The first gap of a non-separable three-dimensional optical lattice, without searching the zone

An atom in the infinite continuum has H = −(∂x² + 0.75∂y² + ∂z²) + V, of period 2π in each coordinate, with

V = −0.8 C₁ − 0.6 C₂ − 0.8 C₃ − C₄ − 0.8 C₅ + C₆
C₁ = cos x
C₂ = cos y
C₃ = cos z
C₄ = cos y cos z
C₅ = cos 2x cos y
C₆ = cos 2x cos z

All quantities are dimensionless, and Eₙ(k) is the nth Bloch level. Bound Δ = min E₂(k) − max E₁(k).

Bounds are rounded outwards (lower ones down, upper ones up). Percentages and bounds on Δ come from the printed numbers.

First compare with separable potentials. For factors in [−1, 1], a product falls short of 1 by at most the sum of their shortfalls, and is at most the mean of their squares. Both bounds are exact at the origin:

−1 + cos y + cos z ≤ C₄ ≤ 1/2 + (1/4) cos 2y + (1/4) cos 2z
−1 + cos 2x + cos y ≤ C₅ ≤ 1/2 + (1/4) cos 4x + (1/4) cos 2y
−1 + cos 2x + cos z ≤ C₆ ≤ 1/2 + (1/4) cos 4x + (1/4) cos 2z
V ≥ V₋ = −1.9 − 0.8 cos x + cos 2x − 0.2 cos 4x − 0.6 cos y − 0.45 cos 2y + 0.2 cos z − 0.25 cos 2z
V ≤ V₊ = 2.3 − 0.8 cos x − 0.8 cos 2x + 0.25 cos 4x − 2.4 cos y − 1.8 cos z + 0.25 cos 2z

Their bands are sums of one-dimensional bands, whose edges are periodic or antiperiodic levels. Leaving out the constants:

axis | V₋: band 1 starts above | V₋: band 2 starts above | V₊: band 1 ends below
x | −0.270 | 0.218 | −0.424
y | −0.295 | 0.468 | −1.500
z | −0.032 | 0.347 | −0.845

So E₁ ≤ 2.3 − 0.424 − 1.5 − 0.845 = −0.469 and, exciting along z, E₂ ≥ −1.9 − 0.27 − 0.295 + 0.347 = −2.118. These bounds overlap, so they don't decide whether there is a gap.

Next put walls at x, y, z = ±π. Every Bloch state is allowed by free (Neumann) walls, and every state within hard (Dirichlet) walls obeys any Bloch condition. So at all k, E₂ is at least the second free level N₂, and E₁ at most the first hard level D₁. The box's states separate by parity. Term by term V ≥ −(0.8×1 + 0.6×1 + 0.8×1 + 1×1 + 0.8×1 + 1×1) = −5, and subdividing the cell proves V ≥ v = −3.01.

The factor cosⁿ(x/2) vanishes on the walls, and has ⟨−∂x²⟩ = n²/(8n − 4) and ⟨cos hx⟩ = n!²/[(n − h)!(n + h)!]. The product with n = 2, 3 and 2 has kinetic energy 1/3 + 27/80 + 1/3, and ⟨C₁⟩ = 2/3, ⟨C₂⟩ = 3/4, ⟨C₃⟩ = 2/3, ⟨C₄⟩ = 1/2, ⟨C₅⟩ = 1/8 and ⟨C₆⟩ = 1/9. So D₁ ≤ −1.001.

N₂ is the least of the second all-even free level and the other parities' lowest ones.

In large bases of sines and cosines, Ritz's method and a Schur complement, with V ≥ −3.01 on the omitted functions, give:

walls | first function | its energy | lowest level | second level
free | 1 | 0 | [−1.145, −1.144] | [0.321, 0.322]
free | sin(z/2) | 0.65 | [−0.002, −0.001] | –
free | sin(y/2) | 0.4875 | [−0.089, −0.088] | –
free | sin(x/2) | 0.65 | [−0.37344, −0.37343] | –
free | sin(y/2) sin(z/2) | 0.8875 | [0.532, 0.533] | –
free | sin(x/2) sin(z/2) | 1.3 | [0.968, 0.969] | –
free | sin(x/2) sin(y/2) | 1.1375 | [0.541, 0.542] | –
free | sin(x/2) sin(y/2) sin(z/2) | 1.5375 | [1.363, 1.364] | –
hard | cos(x/2) cos(y/2) cos(z/2) | −0.6625 | [−1.06949, −1.06948] | –

So N₂ ≥ −0.37344, from the sin(x/2) level, D₁ ≤ −1.06948, and Δ ≥ 0.69604. Conversely, E₂ ≤ −0.37343 at k = (1/2, 0, 0) and E₁ ≥ −1.06949 at (1/2, 1/2, 1/2), so Δ ≤ 0.69606. Reflected in the walls, a box's states are Bloch states, and here the walls lose nothing within the precision. Smaller bases, with at least one function for each level, fall short of that upper bound on Δ as follows.

kinetic energy up to | free functions | N₂ ≥ | D₁ ≤ | Δ ≥ | relative shortfall | time
1 | 13 | −2.06 | −0.66 | −1.40 | 301% | 34 ms
2.5 | 36 | −0.92 | −0.80 | −0.12 | 117% | 0.1 s
5 | 88 | −0.387 | −1.049 | 0.662 | 4.9% | 37 ms
10 | 213 | −0.3741 | −1.0685 | 0.6944 | 0.24% | 50 ms
20 | 548 | −0.37345 | −1.06947 | 0.69602 | 0.0057% | 88 ms

Moving one pair of walls to 0 and 2π gives N₂ ≥ −1.097 and D₁ ≤ −0.35 for x; N₂ ≥ −1.138 and D₁ ≤ 0.041 for y; N₂ ≥ −1.126 and D₁ ≤ 0.071 for z. Each of these fails to separate the bands.